Vibrational levels v = 0 to 6 of ¹⁹⁷Au²⁹Si

The ²Π state of ¹⁹⁷Au²⁹Si, not rotating and with electron spin ignored, is modelled in cm⁻¹ on the whole line by

H = −1.502 d²/dx² + V, V = 23020y² + 1100y⁴ + 1000y⁵ + 1100y⁶, y = 1 − e⁻ˣ < 1.

Here x = 1.5(r − 2.252) for a bond length r in Å, and the reduced mass 25.26 u gives the kinetic coefficient K = 1.502. V was fitted to CCSD(T)/def2-TZVPP energies from 2.05 to 2.61 Å (rms error 0.08 cm⁻¹ about its unrounded minimum) and made to keep a single well outside that range; the rounded numbers define H.

Enclose the eigenvalues E₀ < … < E₆. Could a single Morse curve have these 7 levels? All claims are about this model, not about experiment.

Bounds, including derived ones and any figure marked "at least", are rounded outwards (lower ones down, upper ones up). Unless stated otherwise, widths and differences come from the printed numbers.

A lower bound on E₆ from a trial function needs one on E₇ first. The Morse curve M = 23200y² − 10 lies under V, since V − M ≈ 10 − 180y² + 1100y⁴ + 1000y⁵ + 1100y⁶ is never negative for y ≤ 1 (Sturm's theorem). Its levels, 373.3438(v + ½) − 1.502(v + ½)² − 10, are lower bounds by the min–max principle: E₀ ≥ 176.2, E₁ ≥ 546.6, E₂ ≥ 913.9, E₃ ≥ 1278.3, E₄ ≥ 1639.6, E₅ ≥ 1997.9, E₆ ≥ 2353.2 and E₇ ≥ 2705.5.

As trial functions take φ_v = exp(−(123.61 − v)x − 124.1e⁻ˣ) L_v^(247.22 − 2v)(248.2e⁻ˣ), with L a Laguerre polynomial. They are the eigenfunctions of a Morse curve close to 23132(y + 8.06×10⁻⁵)², and their mean energies ε and variances σ² are rational. Kato's inequalities, ε − σ²/(β − ε) ≤ E_v ≤ ε + σ²/(ε − α) for E_(v−1) ≤ α < ε < β ≤ E_(v+1), pass each level's best bound so far to its neighbour. Going down, the first step is 2359.051104 − 4.48172/(2705.5 − 2359.051104) for E₆. Going up from E₀ ≤ 185.62574, the first step is 554.738230 + 0.64060/369.11249 for E₁.

v | ε | σ² | lower | upper
0 | 185.625735 | 0.2953 | 185.62493 | 185.62574
1 | 554.738230 | 0.64060 | 554.73648 | 554.73997
2 | 921.082520 | 1.0136 | 921.07973 | 921.08529
3 | 1284.672571 | 1.1554 | 1284.66936 | 1284.67575
4 | 1645.521957 | 1.2351 | 1645.51850 | 1645.52538
5 | 2003.643867 | 1.9270 | 2003.63844 | 2003.64925
6 | 2359.051104 | 4.48172 | 2359.03816 | 2359.06372

Lehmann's method uses all functions at once: if (H − λ)(H − 2705.5) is negative on a j-dimensional space, at least j levels lie between λ and 2705.5, and as at most 7 lie below that, E_(7−j) > λ. Take exp(−(117.61 + k)x − 124.1e⁻ˣ) for k = 0, …, N − 1, which span φ₀ to φ₆ at N = 7. With Ritz values from above, the widths for some of the levels, in parts per million of the fundamental (369.1 cm⁻¹), are as follows. The first row is the table above, and the others are taken before rounding. Only the first row's time includes optimizing the exponents.

functions | E₀ | E₁ | E₃ | E₄ | E₅ | E₆ | time
one each | 2.2 | 9.5 | 17 | 19 | 29 | 69 | 700 ms
N = 7 | <0.001 | 0.0012 | 0.25 | 2.0 | 5.9 | 31 | 10 ms
N = 11 | <0.001 | <0.001 | <0.001 | <0.001 | 0.0015 | 2.1 | 9 ms
N = 15 | <0.001 | <0.001 | <0.001 | <0.001 | <0.001 | <0.001 | 10 ms

For v = 3 and 4, ε is provably below E_v (by up to 0.00012), so the mean alone would have been a false upper bound. The best of these enclosures for ¹⁹⁷Au²⁹Si, rounded outwards, are:

v | E_v | E_v − 2E_(v−1) + E_(v−2)
0 | [185.62524, 185.62525] | –
1 | [554.73750, 554.73751] | –
2 | [921.08217, 921.08218] | [−2.76761, −2.76757]
3 | [1284.67269, 1284.67270] | [−2.75417, −2.75413]
4 | [1645.52199, 1645.52200] | [−2.74124, −2.74120]
5 | [2003.64249, 2003.64250] | [−2.72882, −2.72878]
6 | [2359.04608, 2359.04609] | [−2.71693, −2.71689]

A Morse spectrum has equal second differences, so these levels are not one. Extrapolating it from the lowest three gives 15E₂ − 24E₁ + 10E₀ for v = 6. That lies in [2358.78471, 2358.78520], and is too low by at least 0.26 cm⁻¹.

Gaps and ratios use the printed bounds unless stated. Intermediate decimals and uncertified values are each rounded from full precision.